A quantum dot of ten unit cubes in two layers

Layer 1:
· A B · ·
· C · · ·
D E F G H
· · I · ·

Layer 2:
· · · · ·
· J · · ·
· · · · ·
· · · · ·

Layers are stacked along z, with x to the right and y up the page. Bound the lowest eigenvalue λ of the continuum −∇² in the union of A to J, with ψ = 0 on its surface. Is the seven-point finite-difference eigenvalue a bound here?

Bounds are rounded outwards (lower ones down, upper ones up). Gaps come from the printed bounds.

Enlarging the dot lowers λ, so the enclosing 5×4×2 box gives λ ≥ π²(1/25 + 1/16 + 1/4) ≥ 3.479. The ball of the same volume 10, with a radius just under 1.3366, lies lower too (Faber–Krahn), so λ ≥ π²/1.3366² ≥ 5.524. Along a wall-to-wall chord of length ℓ, the kinetic energy is at least π²/ℓ² per unit probability. Summed over the axis-parallel chords through a point, 1/ℓ² is 1/25 + 1/9 + 1 = 259/225 in E; 1/25 + 1/4 + 1 = 129/100 in F; 1/9 + 1/4 + 1 = 49/36 in A and C; 1/25 + 1 + 1 = 51/25 in D, G and H; 1/4 + 1 + 1 = 9/4 in B, I and J. So λ ≥ 259π²/225 ≥ 11.36.

A plane section, which costs at least its own lowest level (certified separately), can replace two of the chords. Each cube then pays for its section and for the chord normal to it.

normal | sections and their lower bounds | a cheapest cube | λ ≥
x | ACEJ 8.10; FI 12.33; B, D, G, H 19.73 | E: 8.10 + π²/25 | 8.49
y | DEFGH 10.26; AB, CJ 12.33; I 19.73 | E: 10.26 + π²/9 | 11.35
z | ABCDEFGHI 7.19; J 19.73 | C: 7.19 + π²/4 | 9.65

The inscribed 5×1×1 box DEFGH gives λ ≤ 51π²/25 ≤ 20.14. A better trial state mixes the normalized ground states of four boxes, each extended by zero: u₁ on DEFGH (5×1×1, level 20.14), u₂ on ACE (1×3×1, level 20.84), u₃ on CJ (1×1×2, level 22.21) and u₄ on FI (1×2×1, level 22.21). Where they overlap, (∫uᵢuⱼ, ∫∇uᵢ·∇uⱼ) is (0.163, 1.86) for u₁u₂; (0.338, 4.32) for u₁u₄; (0.429, 5.78) for u₂u₃. These are rounded to the safe side, and ψ = 10u₁ + 8u₂ + 4u₃ + 5u₄ has ∫ψ² ≥ 292.336 and ∫|∇ψ|² ≤ 5357.89, so λ ≤ 18.33.

Hersch's method gives each shared face its own number p, and adds p∫ψ² over that face to the energy on one side and −p∫ψ² on the other, which changes nothing in total. Each cube then separates into intervals with these Robin coefficients at their ends (∞ at walls), and λ is at least the lowest cube's level. The table gives each interval's two coefficients and its ground state, with rounded constants and coordinates measured within the cube, and adds up the exact levels, each rounded down.

cube | x ends: ground state | y | z | level ≥
A | (∞, 2.1): sin(2.31x) | (−1, ∞): (1−y) | (∞, ∞): sin(πz) | 5.33 + 9.86 = 15.19
B | (−2.1, ∞): sinh(2.03(1−x)) | (∞, ∞): sin(πy) | (∞, ∞): sin(πz) | −4.12 + 9.86 + 9.86 = 15.60
C | (∞, ∞): sin(πx) | (−0.5, 1): 1 + 1.00(1−y) | (∞, 2.1): sin(2.31z) | 9.86 + 5.33 = 15.19
D | (∞, −2.1): sinh(2.03x) | (∞, ∞): sin(πy) | (∞, ∞): sin(πz) | −4.12 + 9.86 + 9.86 = 15.60
E | (2.1, 0.6): sin(1.39x + 0.59) | (∞, 0.5): sin(1.84y) | (∞, ∞): sin(πz) | 1.93 + 3.37 + 9.86 = 15.16
F | (−0.6, 2.1): sin(0.399(1−x) + 0.19) | (2.1, ∞): sin(2.31(1−y)) | (∞, ∞): sin(πz) | 0.15 + 5.33 + 9.86 = 15.34
G | (−2.1, 2.1): exp(−2.1x) | (∞, ∞): sin(πy) | (∞, ∞): sin(πz) | −4.41 + 9.86 + 9.86 = 15.31
H | (−2.1, ∞): sinh(2.03(1−x)) | (∞, ∞): sin(πy) | (∞, ∞): sin(πz) | −4.12 + 9.86 + 9.86 = 15.60
I | (∞, ∞): sin(πx) | (∞, −2.1): sinh(2.03y) | (∞, ∞): sin(πz) | 9.86 − 4.12 + 9.86 = 15.60
J | (∞, ∞): sin(πx) | (∞, ∞): sin(πy) | (−2.1, ∞): sinh(2.03(1−z)) | 9.86 + 9.86 − 4.12 = 15.60

Hence λ ≥ 15.16, set by E, which beats the planes' 11.35. Subdividing tightens this. Each row below uses the optimal p on its grid for the lower bound, and Rayleigh–Ritz with piecewise triquadratic functions for the upper one. Graded parts grow as 1:3:5 from both ends.

parts per side | numbers p | functions | lower | upper | gap/upper | time
1 | 9 | 19 | 15.27 | 17.01 | 10% | 10 ms
2 equal | 156 | 351 | 15.63 | 16.80 | 7.0% | 30 ms
4 equal | 1584 | 3871 | 16.11 | 16.64 | 3.2% | 0.3 s
4 graded | 1584 | 3871 | 16.24 | 16.61 | 2.2% | 0.3 s
6 graded | 5724 | 14399 | 16.40 | 16.59 | 1.1% | 1.5 s

On a box, the seven-point Laplacian always underestimates λ. On this region it gives, in floating point:

spacing | inner points | eigenvalue | verdict
1/2 | 19 | 15.17 | too low
1/3 | 116 | 16.21 | too low
1/4 | 351 | 16.49 | inside the enclosure
1/6 | 1475 | 16.63 | too high
1/8 | 3871 | 16.65 | too high

It errs on both sides, so it is no bound of either kind.